Order of two Bloch levels at M in a hexagonal lattice with plane group p31m

A particle in the infinite continuum has H = −∇² + V, with

V = −0.2 C₁ − 0.2 C₂ − 0.1 C₃
C₁ = sin(2x − y) − sin(x − 2y) − sin(x + y)
C₂ = cos 2x + cos 2y + cos(2x − 2y)
C₃ = sin(3x − 2y) + sin(3x − y) − sin(2x − 3y) − sin(2x + y) − sin(x − 3y) − sin(x + 2y)

The coordinates are the phases bᵢ·r of the cell's reciprocal basis, so ∇² = ∂x² + ∂x∂y + ∂y², with energies in units of ħ²b₁²/2m. Reciprocal vectors G = (h, j) have integer entries, and |G|² = h² + hj + j².

At Bloch vector k = (1/2, 0), sector A is even under (x, y) → (−x, −x + y). Sector B is odd under (−x, −x + y). Bound their lowest levels, E_A and E_B, and Δ = E_B − E_A.

Bounds are rounded outwards (lower ones down, upper ones up), and each term in a sum's upper bound is rounded up. Percentages, and bounds on Δ for this V, come from the printed numbers.

Term by term V ≥ −(0.2×3 + 0.2×3 + 0.1×6) = −1.8, and subdividing the cell proves V ≥ v = −0.601.

Sector A has symmetrized waves of kinetic energy 0.25, 0.75, 0.75, …, of which 13 are needed.

function | kinetic energy t | mean square
f₁ = cos(x/2) | 0.25 | 1/2
f₂ = sin(3x/2 − y) − sin(x/2 + y) | 1.75 | 1
f₃ = cos(3x/2) | 2.25 | 1/2
f₄ = cos(3x/2 − 2y) + cos(x/2 − 2y) | 3.25 | 1
f₅ = sin(3x/2 − 2y) + sin(x/2 − 2y) | 3.25 | 1
f₆ = sin(5x/2 − y) − sin(3x/2 + y) | 4.75 | 1
f₇ = cos(5x/2 − 2y) + cos(x/2 + 2y) | 5.25 | 1
f₈ = sin(5x/2 − 2y) − sin(x/2 + 2y) | 5.25 | 1
f₉ = cos(5x/2) | 6.25 | 1/2
f₁₀ = sin(3x/2 − 3y) | 6.75 | 1/2
f₁₁ = sin(5x/2 − 3y) + sin(x/2 − 3y) | 7.75 | 1
f₁₂ = sin(7x/2 − 2y) − sin(3x/2 + 2y) | 9.25 | 1
f₁₃ = sin(7x/2 − y) − sin(5x/2 + y) | 9.75 | 1

C₁f₁ = (1/2) f₂ − (1/2) f₅ + (1/2) f₆
C₂f₁ = (1/2) f₃ + (1/2) f₄ + (1/2) f₇ + (1/2) f₉
C₃f₁ = (1/2) f₆ + (1/2) f₈ − f₁₀ − (1/2) f₁₁ + (1/2) f₁₂ + (1/2) f₁₃
Vf₁ = −0.1 f₂ − 0.1 f₃ − 0.1 f₄ + 0.1 f₅ − 0.15 f₆ − 0.1 f₇ − 0.05 f₈ − 0.1 f₉ + 0.1 f₁₀ + 0.05 f₁₁ − 0.05 f₁₂ − 0.05 f₁₃

So f₁ has energy θ = 0.25, and squared couplings (after normalization) w₂ = 0.1²×2 = 0.02, w₃ = 0.1² = 0.01, w₄ = 0.1²×2 = 0.02, w₅ = 0.1²×2 = 0.02, w₆ = 0.15²×2 = 0.045, w₇ = 0.1²×2 = 0.02, w₈ = 0.05²×2 = 0.005, w₉ = 0.1² = 0.01, w₁₀ = 0.1² = 0.01, w₁₁ = 0.05²×2 = 0.005, w₁₂ = 0.05²×2 = 0.005 and w₁₃ = 0.05²×2 = 0.005. W = V − v is nonnegative with mean 0.601 in f₁, so Cauchy–Schwarz gives W ≥ |Wf₁⟩⟨Wf₁|/⟨f₁, Wf₁⟩ (Aronszajn). This rank-one term lifts the lowest level of −∇² + v from −0.351 to at least E, for any E between that and the next level, 0.149, at which Σ w/(t + v − E) ≤ 0.601²/(E + 0.351) − 0.601. At E = 0.14 the left side is 0.02/1.009 + 0.01/1.509 + 0.04/2.509 + 0.045/4.009 + 0.025/4.509 + 0.01/5.509 + 0.01/6.009 + 0.005/7.009 + 0.005/8.509 + 0.005/9.009 ≤ 0.020 + 0.007 + 0.016 + 0.012 + 0.006 + 0.002 + 0.002 + 0.001 + 0.001 + 0.001 = 0.068 and the right is at least 0.134, so E_A ≥ 0.14. V averages −0.1 in f₂, so f₁ + u f₂ has energy (0.25 − 0.4 u + 3.3 u²)/(1 + 2 u²), and u = 0.071 gives E_A ≤ 0.24.

Sector B starts at t = 0.25, 1.75, 1.75, …, of which twelve are needed.

function | t | mean square
g₁ = sin(x/2) | 0.25 | 1/2
g₂ = cos(3x/2 − y) − cos(x/2 + y) | 1.75 | 1
g₃ = sin(3x/2) | 2.25 | 1/2
g₄ = cos(3x/2 − 2y) − cos(x/2 − 2y) | 3.25 | 1
g₅ = sin(3x/2 − 2y) − sin(x/2 − 2y) | 3.25 | 1
g₆ = cos(5x/2 − y) − cos(3x/2 + y) | 4.75 | 1
g₇ = cos(5x/2 − 2y) − cos(x/2 + 2y) | 5.25 | 1
g₈ = sin(5x/2 − 2y) + sin(x/2 + 2y) | 5.25 | 1
g₉ = sin(5x/2) | 6.25 | 1/2
g₁₀ = cos(5x/2 − 3y) − cos(x/2 − 3y) | 7.75 | 1
g₁₁ = cos(7x/2 − 2y) − cos(3x/2 + 2y) | 9.25 | 1
g₁₂ = cos(7x/2 − y) − cos(5x/2 + y) | 9.75 | 1

C₁g₁ = (1/2) g₂ + (1/2) g₄ − (1/2) g₆
C₂g₁ = −(1/2) g₃ − (1/2) g₅ + (1/2) g₈ + (1/2) g₉
C₃g₁ = (1/2) g₆ + (1/2) g₇ + (1/2) g₁₀ − (1/2) g₁₁ − (1/2) g₁₂
Vg₁ = −0.1 g₂ + 0.1 g₃ − 0.1 g₄ + 0.1 g₅ + 0.05 g₆ − 0.05 g₇ − 0.1 g₈ − 0.1 g₉ − 0.05 g₁₀ + 0.05 g₁₁ + 0.05 g₁₂

Here θ = 0.25, and w₂ = 0.1²×2 = 0.02, w₃ = 0.1² = 0.01, w₄ = 0.1²×2 = 0.02, w₅ = 0.1²×2 = 0.02, w₆ = 0.05²×2 = 0.005, w₇ = 0.05²×2 = 0.005, w₈ = 0.1²×2 = 0.02, w₉ = 0.1² = 0.01, w₁₀ = 0.05²×2 = 0.005, w₁₁ = 0.05²×2 = 0.005 and w₁₂ = 0.05²×2 = 0.005. Now W has mean 0.601, and E = 0.199 lies between −0.351 and 1.149. The sum is 0.02/0.95 + 0.01/1.45 + 0.04/2.45 + 0.005/3.95 + 0.025/4.45 + 0.01/5.45 + 0.005/6.95 + 0.005/8.45 + 0.005/8.95 ≤ 0.0211 + 0.0069 + 0.0164 + 0.0013 + 0.0057 + 0.0019 + 0.0008 + 0.0006 + 0.0006 = 0.0553, against 0.601²/0.55 − 0.601 ≥ 0.0557, so E_B ≥ 0.199. V averages 0.1 in g₂, so g₁ + u g₂ has energy (0.25 − 0.4 u + 3.7 u²)/(1 + 2 u²), and u = 0.062 gives E_B ≤ 0.238.

So far −0.041 ≤ Δ ≤ 0.098, which leaves the order open. Now let P project on a sector's n functions of least kinetic energy, listed above or not. Ritz's upper bound ignores the rest. Schur's lower bound keeps the couplings to them, but lowers V to −0.601 among them. Aronszajn's lowers W = V + 0.601 ≥ 0 to WP(PWP)⁻¹PW, and also bounds the second level, which Temple's inequality needs.

sector | n | Ritz (upper) | Schur | Aronszajn | Temple | (upper − best lower)/splitting | time
A | 1 | 0.25 | 0.14 | 0.14 | no bound | 1143% | 3 ms
A | 3 | 0.250 | 0.183 | 0.190 | −0.268 | 624% | 3 ms
A | 8 | 0.219 | 0.197 | 0.198 | −0.030 | 218% | 3 ms
A | 19 | 0.20131 | 0.20052 | 0.20053 | 0.18313 | 8.1% | 4 ms
A | 45 | 0.2005696 | 0.2005685 | 0.2005685 | 0.2005061 | 0.011% | 7 ms
A | 103 | 0.20056854 | 0.20056853 | 0.20056852 | 0.20056852 | 0.00010% | 19 ms
B | 1 | 0.250 | 0.195 | 0.199 | 0.110 | 530% | 3 ms
B | 3 | 0.238 | 0.204 | 0.206 | 0.162 | 333% | 4 ms
B | 8 | 0.2178 | 0.2093 | 0.2095 | 0.1877 | 86% | 3 ms
B | 19 | 0.210230 | 0.210188 | 0.210188 | 0.209838 | 0.44% | 4 ms
B | 43 | 0.21019029 | 0.21019012 | 0.21019012 | 0.21018746 | 0.0018% | 6 ms

Hence 0.00962158 ≤ Δ ≤ 0.00962176, and A is lower. Among all the levels at this k (uncertified), E_A is band 1 and E_B is band 2.

First-order perturbation theory gives Δ = 0, missing the splitting. Second order gives 0.25 − 0.02/1.5 − 0.01/2 − 0.04/3 − 0.045/4.5 − 0.025/5 − 0.01/6 − 0.01/6.5 − 0.005/7.5 − 0.005/9 − 0.005/9.5 ≈ 0.1984 for A, which is provably too low, by about 23% of |Δ|. For B it gives 0.25 − 0.02/1.5 − 0.01/2 − 0.04/3 − 0.005/4.5 − 0.025/5 − 0.01/6 − 0.005/7.5 − 0.005/9 − 0.005/9.5 ≈ 0.2088, which is provably too low, by about 14% of |Δ|.

By Hellmann–Feynman, ⟨C⟩ is a level's slope in that term's amplitude. Every term has mean 0 in f₁ and g₁. The means in the converged states are uncertified, and the last column is proved.

term | mean in state A | in state B | Δ without the term
C₁ | 0.25 | 0.21 | [0.00116, 0.00117]
C₂ | 0.17 | 0.17 | [0.0101, 0.0102]
C₃ | 0.13 | 0.01 | [−0.000929, −0.000928]

Removing C₃ reverses the order.